CH₃ torsion in chlorodifluoro(methyl)silane: the A–E splitting

The CH₃ group of chlorodifluoro(methyl)silane (SMILES C[Si](F)(F)Cl) turns about its C–Si bond. In cm⁻¹, on 2π-periodic functions,

H = −5.32 d²/dφ² + V, V = 486(1 − cos 3φ)/2 + (1 − cos 6φ)/2.

V was fitted to MP2/def2-TZVP energies along a relaxed scan, and F = 5.32 comes from the reduced moment of inertia; the rounded numbers define H.

H mixes the waves exp(imφ) only within a class of m modulo 3. Let E_A and E_E be the lowest levels for m ≡ 0 and m ≡ 1, and bound δ = E_E − E_A. All claims are about this model, not about experiment.

Bounds, including derived ones, are rounded outwards (lower ones down, upper ones up). Widths, ratios and the difference of two Ritz values come from the printed numbers.

With c = cos 3φ, V = 244 − 243c − c² ≥ 0. The positive function exp(bc) has local energy Hψ/ψ = V + 47.88(bc − b²(1 − c²)). At b = 1.47 that is 140.5361 − 172.6164c + 102.4639c², least at c = 0.842, so by Barta's inequality both levels are at least 67.83.

In plane waves the diagonal is 5.32m² + 243.5, and m is coupled to m ± 3 by −121.5 and to m ± 6 by −0.25. For E_E keep the 5 waves m = −5, −2, 1, 4, 7, whose diagonal entries are 376.5, 264.78, 248.82, 328.62, 504.18. The lowest eigenvector of this block is about (0.236, 0.584, 0.672, 0.374, 0.107), and gives E_E ≤ 75.53.

Since V ≥ 0 and E_E ≤ 75.6, on the omitted waves H − E_E is at least the diagonal matrix 5.32m² − 75.6, which is 264.88 at m = −8, 456.4 at m = 10, 568.12 at m = −11 and 823.48 at m = 13, and larger beyond. Eliminating them (a Schur complement) therefore takes at most Σₘ H_am H_mb/(5.32m² − 75.6) from the block, as a matrix in a and b. The corners lose 121.5²/264.88 + 0.25²/568.12 = 55.732 at m = −5 and 121.5²/456.4 + 0.25²/823.48 = 32.345 at m = 7; the off-diagonal entries beside them lose 0.115 and 0.0666, and the diagonal loses 0.000236 at m = −2 and 0.000137 at m = 4. With 71.29 subtracted from its diagonal, the lowered block has the positive pivots 249.5, 134.2, 67.31, 37.20, 0.30. So E_E ≥ 71.29.

Keeping more waves of least |m| in each class gives:

waves | E_A | E_E | δ | width/final δ | time
1 | ≤ 243.5 | ≤ 248.9 | no bound | – | 1 ms
3 | [11, 94] | [−184, 97] | [−278, 86] | 100000 | 8 ms
5 | [72.34, 74.85] | [71.29, 75.53] | [−3.6, 3.2] | 1900 | 20 ms
7 | [73.374, 73.431] | [73.35, 73.48] | [−0.09, 0.11] | 57 | 30 ms
9 | [73.38876, 73.38939] | [73.3920, 73.3937] | [0.0026, 0.0050] | 0.69 | 40 ms
11 | [73.3888695, 73.3888732] | [73.392368, 73.392380] | [0.003494, 0.003511] | 0.0049 | 60 ms
13 | [73.388869995, 73.388870008] | [73.392369933, 73.392369976] | [0.003499925, 0.003499981] | 1.6×10⁻⁵ | 70 ms

With 1 wave the omitted floor, 47.88 at |m| = 3, is not above the rounded upper bound 243.5, so E_A has no Schur bound. Barta's bound misses E_A by 5.6, or 1600 times δ, and the Schur bound overtakes it with 5 waves. The two levels' brackets separate with 9 waves. The difference of two Ritz values is no bound: with 7 waves it is 0.049. For chlorodifluoro(methyl)silane the splitting is 104.92 to 104.93 MHz, 0.000658 of the free rotor's value 5.32 cm⁻¹.

Changing one thing at a time:

change | waves | E_A | δ | lower end/0.003499925
CD₃ (F = 2.71) | 17 | [53.054, 53.055] | [1.811×10⁻⁵, 1.812×10⁻⁵] | 0.00517
CT₃ (F = 1.84) | 21 | [43.955, 43.956] | [3.643×10⁻⁷, 3.644×10⁻⁷] | 0.000104
cos 6φ term dropped | 13 | [73.142, 73.143] | [0.00353207, 0.00353213] | 1.01
coefficient 486 lowered to 410 | 13 | [67.170, 67.171] | [0.008639, 0.008640] | 2.47
coefficient 486 raised to 560 | 15 | [78.988, 78.989] | [0.001535, 0.001536] | 0.439

Without the term in cos 6φ H is Mathieu's operator with q = 486/47.88 ≈ 10.1504. The deep-well formula 287.28·√(2/π)·q^(3/4)·exp(−4√q) gives 0.003806, which is 1.08 times the certified 0.00353207.

Gaps and ratios use the printed bounds unless stated. Intermediate decimals and uncertified values are each rounded from full precision. The final splitting is the row with 13 waves.